From DQG towards DQG+T1+T2, one inequality at a time: HNCHSH, (6e, 6o)

The model geometry is planar Cs, with these bond lengths in Å: C–N 1.26; C–S 1.77; N–H1 1.02; C–H2 1.10; S–H3 1.35. Angles: S–C–N 131°, H2–C–N 119°, H1–N–C 114°, H3–S–C 97°. Dihedrals: S–C–N–H1 0°, H3–S–C–N 0°. H is the Coulomb Hamiltonian of 6 electrons in the 6 natural orbitals of a ¹A′ CASSCF/def2-SVP solution, with 13 inner orbitals (11 a′, 2 a″) kept full. This finite model is defined by its integrals in double precision, and its lower bounds say nothing about the continuum.

Orbitals (Cs labels; main atomic weights):
1 (a′): σ(C–N, C–H2); N 2p 36%, C 2s 29%, H2 1s 18%
2 (a′): σ(C–N, C–H2); C 2p 51%, H2 1s 26%
3 (a″): π(C–N); N 2p 57%, C 2p 42%
4 (a″): π*(C–N); C 2p 53%, N 2p 42%
5 (a′): σ*(C–N, C–H2); C 2s 41%, H2 1s 24%, N 2p 13%
6 (a′): σ*(C–N, C–H2); C 2p 43%, H2 1s 29%

The determinant Φ with occupations |222000⟩ lies at −491.3664 hartree. E is H's lowest singlet eigenvalue, in millihartree (mEh) from there, and −E will be called the correlation energy. Starting from the DQG lower bound, how much does each short violated inequality of type T1 or T2 buy?

Energy bounds are rounded outwards (lower ones down, upper ones up). The gaps and percentages that follow come from the printed numbers.

⟨H⟩ is linear in the one- and two-electron density matrices (the moments), so its minimum under conditions that every state obeys is a lower bound, here certified in interval arithmetic. The minimizing moments are called the optimum. With annihilators a, occupations n = a†a and their total N, ⟨B†B⟩ ≥ 0 for any linear combination B of monomials aa (D), a†a† (Q) or a†a (G). For aaa (T1) or a†aa (T2), the three-electron terms cancel in ⟨B†B + BB†⟩ ≥ 0. The moments are spin-invariant, and obey the sum rules ⟨X(N − 6)⟩ = ⟨XS_z⟩ = 0 for X = 1 or a†a.

Full CI (95 ¹A′ functions) gives a state Ψ with the leading weights |222000⟩ 0.948, |220200⟩ 0.027, |121110⟩ 0.0051, |112011⟩ 0.0048, |211101⟩ 0.0040, |202002⟩ 0.0026 and occupations 1.983, 1.979, 1.932, 0.068, 0.020, 0.018. Ψ proves E ≤ −83.1639 and is numerically exact, so a lower bound's gap to that is its own slack. DQG gives E ≥ −88.36, a gap of 6.2% of the correlation energy, and DQG+T1+T2 gives E ≥ −83.3155 (0.18%, in 0.8 s). Each step below finds a few monomials that expose a violation in the last optimum, imposes the condition on all their combinations (a small block of its matrix), and minimizes again. Progress is given as a share of the way from DQG to DQG+T1+T2. Moments are uncertified, and those of the DQG optimum include the occupations 1.980, 1.978, 1.926, 0.075, 0.021, 0.020.

Step 1. The optimum violates T2 on orbitals 1, 2 [σ(C–N, C–H2)], 4 [π*(C–N)] and 5, 6 [σ*(C–N, C–H2)]. Take B₁ = a†₄↓a₆↑a₁↑ and B₂ = a†₄↓a₅↑a₂↑ (braces are anticommutators).
rounded mean of | Ψ | DQG
{B₁†, B₁} = n₁↑(1−n₄↓)n₆↑ + (1−n₁↑)n₄↓(1−n₆↑) = n₄↓ − n₁↑n₄↓ + n₁↑n₆↑ − n₄↓n₆↑ | 0.0071 | 0.0089
{B₂†, B₂} = n₂↑(1−n₄↓)n₅↑ + (1−n₂↑)n₄↓(1−n₅↑) | 0.0054 | 0.0026
{B₁†, B₂} = [(1−n₄↓) + n₄↓]a†₁↑a†₆↑a₅↑a₂↑ = a†₁↑a†₆↑a₅↑a₂↑ | 0.0058 | 0.0062
In the last column the cross term's size exceeds the Cauchy–Schwarz limit √(0.0089×0.0026) = 0.0048. For B = B₁ − 2B₂, ⟨B†B + BB†⟩ = 0.0089 + 4×0.0026 − 4×0.0062 = −0.0055, against 0.0055 in Ψ. Then E ≥ −88.23, up by 0.13, and 2.6% of the way.

Step 2. The optimum violates T1 on orbitals 1 [σ(C–N, C–H2)], 3 [π(C–N)] and 4 [π*(C–N)]. For B = a₄↑a₃↑a₁↑, {B†, B} = n₁↑n₃↑n₄↑ + (1−n₁↑)(1−n₃↑)(1−n₄↑) = 1 − n₁↑ − n₃↑ − n₄↑ + n₁↑n₃↑ + n₁↑n₄↑ + n₃↑n₄↑ has the mean 0.0003 in Ψ, but −0.0009 in that optimum. Then E ≥ −88.18, up by 0.05, and 3.6% of the way.

Step 3. The optimum violates T1 on orbitals 1, 2 [σ(C–N, C–H2)] and 5, 6 [σ*(C–N, C–H2)]. Take B₁ = a₆↑a₁↓a₁↑ and B₂ = a₅↑a₂↑a₁↓.
rounded mean of | Ψ | after step 2
{B₁†, B₁} = n₁↑n₁↓n₆↑ + (1−n₁↑)(1−n₁↓)(1−n₆↑) = 1 − n₁↑ − n₁↓ − n₆↑ + n₁↑n₁↓ + n₁↑n₆↑ + n₁↓n₆↑ | 0.0073 | 0.0083
{B₂†, B₂} = n₁↓n₂↑n₅↑ + (1−n₁↓)(1−n₂↑)(1−n₅↑) | 0.0053 | 0.0035
{B₁†, B₂} = −[n₁↓ + (1−n₁↓)]a†₁↑a†₆↑a₅↑a₂↑ = −a†₁↑a†₆↑a₅↑a₂↑ | −0.0058 | −0.0062
In the last column the cross term's size exceeds the Cauchy–Schwarz limit √(0.0083×0.0035) = 0.0054. For B = B₁ + 2B₂, ⟨B†B + BB†⟩ = 0.0083 + 4×0.0035 − 4×0.0062 = −0.0025, against 0.0053 in Ψ. Then E ≥ −88.08, up by 0.10, and 5.6% of the way.

Step 4. The optimum violates T1 on orbitals 2 [σ(C–N, C–H2)] and 5, 6 [σ*(C–N, C–H2)]. Take B₁ = a₅↓a₅↑a₂↑ and B₂ = a₆↓a₆↑a₂↑.
rounded mean of | Ψ | after step 3
{B₁†, B₁} = n₂↑n₅↑n₅↓ + (1−n₂↑)(1−n₅↑)(1−n₅↓) = 1 − n₂↑ − n₅↑ − n₅↓ + n₂↑n₅↑ + n₂↑n₅↓ + n₅↑n₅↓ | 0.0070 | 0.0068
{B₂†, B₂} = n₂↑n₆↑n₆↓ + (1−n₂↑)(1−n₆↑)(1−n₆↓) | 0.0028 | 0.0013
{B₁†, B₂} = [n₂↑ + (1−n₂↑)]a†₅↑a†₅↓a₆↓a₆↑ = a†₅↑a†₅↓a₆↓a₆↑ | 0.0032 | 0.0038
In the last column the cross term's size exceeds the Cauchy–Schwarz limit √(0.0068×0.0013) = 0.0030. For B = B₁ − 2B₂, ⟨B†B + BB†⟩ = 0.0068 + 4×0.0013 − 4×0.0038 = −0.0032, against 0.0054 in Ψ. Then E ≥ −88.06, up by 0.02, and 5.9% of the way.

Step 5. The optimum violates T1 on orbitals 1, 2 [σ(C–N, C–H2)] and 5, 6 [σ*(C–N, C–H2)]. Take B₁ = a₅↓a₂↑a₁↑ and B₂ = a₆↓a₂↑a₁↑.
rounded mean of | Ψ | after step 4
{B₁†, B₁} = n₁↑n₂↑n₅↓ + (1−n₁↑)(1−n₂↑)(1−n₅↓) = 1 − n₁↑ − n₂↑ − n₅↓ + n₁↑n₂↑ + n₁↑n₅↓ + n₂↑n₅↓ | 0.0029 | 0.0025
{B₂†, B₂} = n₁↑n₂↑n₆↓ + (1−n₁↑)(1−n₂↑)(1−n₆↓) | 0.0026 | 0.0016
{B₁†, B₂} = [n₁↑n₂↑ − (1−n₁↑)(1−n₂↑)]a†₅↓a₆↓ = −(1 − n₁↑ − n₂↑)a†₅↓a₆↓ | −0.0021 | −0.0028
In the last column the cross term's size exceeds the Cauchy–Schwarz limit √(0.0025×0.0016) = 0.0020. For B = B₁ + B₂, ⟨B†B + BB†⟩ = 0.0025 + 0.0016 − 2×0.0028 = −0.0015, against 0.0013 in Ψ. Then E ≥ −88.02, up by 0.04, and 6.7% of the way.

Step 6. The optimum violates T1 on orbitals 1, 2 [σ(C–N, C–H2)], 3 [π(C–N)], 4 [π*(C–N)] and 5, 6 [σ*(C–N, C–H2)]. Take B₁ = a₆↑a₅↓a₃↑, B₂ = a₅↑a₄↓a₂↑ and B₃ = a₆↑a₄↓a₁↑, with {B₁†, B₂} = 0.
rounded mean of | Ψ | after step 5
{B₁†, B₁} = n₃↑n₅↓n₆↑ + (1−n₃↑)(1−n₅↓)(1−n₆↑) = 1 − n₃↑ − n₅↓ − n₆↑ + n₃↑n₅↓ + n₃↑n₆↑ + n₅↓n₆↑ | 0.0331 | 0.0337
{B₂†, B₂} = n₂↑n₄↓n₅↑ + (1−n₂↑)(1−n₄↓)(1−n₅↑) | 0.0075 | 0.0079
{B₃†, B₃} = n₁↑n₄↓n₆↑ + (1−n₁↑)(1−n₄↓)(1−n₆↑) | 0.0060 | 0.0051
{B₁†, B₃} = [n₆↑ + (1−n₆↑)]a†₃↑a†₅↓a₄↓a₁↑ = a†₃↑a†₅↓a₄↓a₁↑ | −0.0055 | −0.0081
{B₂†, B₃} = [n₄↓ + (1−n₄↓)]a†₂↑a†₅↑a₆↑a₁↑ = a†₂↑a†₅↑a₆↑a₁↑ | 0.0058 | 0.0061
For B = B₁ − 2B₂ + 3B₃, the last column gives ⟨B†B + BB†⟩ = 0.0337 + 4×0.0079 + 9×0.0051 − 6×0.0081 − 12×0.0061 = −0.0106, against 0.0145 in Ψ. Then E ≥ −87.93, up by 0.09, and 8.5% of the way.

Step 7. The optimum violates T1 on orbitals 1 [σ(C–N, C–H2)], 3 [π(C–N)] and 4 [π*(C–N)]. Take B₁ = a₃↑a₁↓a₁↑ and B₂ = a₄↓a₄↑a₃↑.
rounded mean of | Ψ | after step 6
{B₁†, B₁} = n₁↑n₁↓n₃↑ + (1−n₁↑)(1−n₁↓)(1−n₃↑) = 1 − n₁↑ − n₁↓ − n₃↑ + n₁↑n₁↓ + n₁↑n₃↑ + n₁↓n₃↑ | 0.9553 | 0.9556
{B₂†, B₂} = n₃↑n₄↑n₄↓ + (1−n₃↑)(1−n₄↑)(1−n₄↓) | 0.0006 | 0.0005
{B₁†, B₂} = [n₃↑ + (1−n₃↑)]a†₁↑a†₁↓a₄↓a₄↑ = a†₁↑a†₁↓a₄↓a₄↑ | −0.0163 | −0.0299
In the last column the cross term's size exceeds the Cauchy–Schwarz limit √(0.9556×0.0005) = 0.0219. For B = B₁ + 23B₂, ⟨B†B + BB†⟩ = 0.9556 + 529×0.0005 − 46×0.0299 = −0.1553, against 0.5229 in Ψ. Then E ≥ −87.87, up by 0.06, and 9.7% of the way.

Step 8. The optimum violates T1 on orbitals 1, 2 [σ(C–N, C–H2)] and 5, 6 [σ*(C–N, C–H2)]. Take B₁ = a₅↓a₅↑a₂↑, B₂ = a₆↑a₅↑a₁↓ and B₃ = a₆↓a₆↑a₂↑.
rounded mean of | Ψ | after step 7
{B₁†, B₁} = n₂↑n₅↑n₅↓ + (1−n₂↑)(1−n₅↑)(1−n₅↓) = 1 − n₂↑ − n₅↑ − n₅↓ + n₂↑n₅↑ + n₂↑n₅↓ + n₅↑n₅↓ | 0.00697 | 0.00681
{B₂†, B₂} = n₁↓n₅↑n₆↑ + (1−n₁↓)(1−n₅↑)(1−n₆↑) | 0.00297 | 0.00286
{B₃†, B₃} = n₂↑n₆↑n₆↓ + (1−n₂↑)(1−n₆↑)(1−n₆↓) | 0.00283 | 0.00202
{B₁†, B₂} = [n₅↑ + (1−n₅↑)]a†₂↑a†₅↓a₆↑a₁↓ = a†₂↑a†₅↓a₆↑a₁↓ | 0.00229 | 0.00258
{B₁†, B₃} = [n₂↑ + (1−n₂↑)]a†₅↑a†₅↓a₆↓a₆↑ = a†₅↑a†₅↓a₆↓a₆↑ | 0.00317 | 0.00371
{B₂†, B₃} = −[n₆↑ + (1−n₆↑)]a†₁↓a†₅↑a₆↓a₂↑ = −a†₁↓a†₅↑a₆↓a₂↑ | −0.00009 | −0.00039
For B = B₁ − B₂ − B₃, the last column gives ⟨B†B + BB†⟩ = 0.00681 + 0.00286 + 0.00202 − 2×0.00258 − 2×0.00371 − 2×0.00039 = −0.00167, against 0.00167 in Ψ. Then E ≥ −87.72, up by 0.15, and 13% of the way.

Some later steps, taken in the same way:
step | type | the block's lowest eigenvalue | E ≥ | of the way | gap over −E
10 | T1 | −0.00063 | −87.66 | 14% | 5.4%
15 | T2 | −0.00051 | −87.35 | 20% | 5.0%
20 | T2 | −0.00085 | −87.17 | 24% | 4.8%
30 | T1 | −0.00029 | −86.90 | 29% | 4.5%
40 | T1 | −0.00029 | −86.63 | 34% | 4.2%

At step 10, withdrawing the block of step 1, 2, 3, 4, 5, 6, 7 or 8 would cost under 0.01, under 0.01, 0.10, under 0.01, 0.02, 0.21, 0.02 or 0.21 mEh. After step 40, the whole matrices still have an eigenvalue of −0.0021 in T1 and −0.0030 in T2.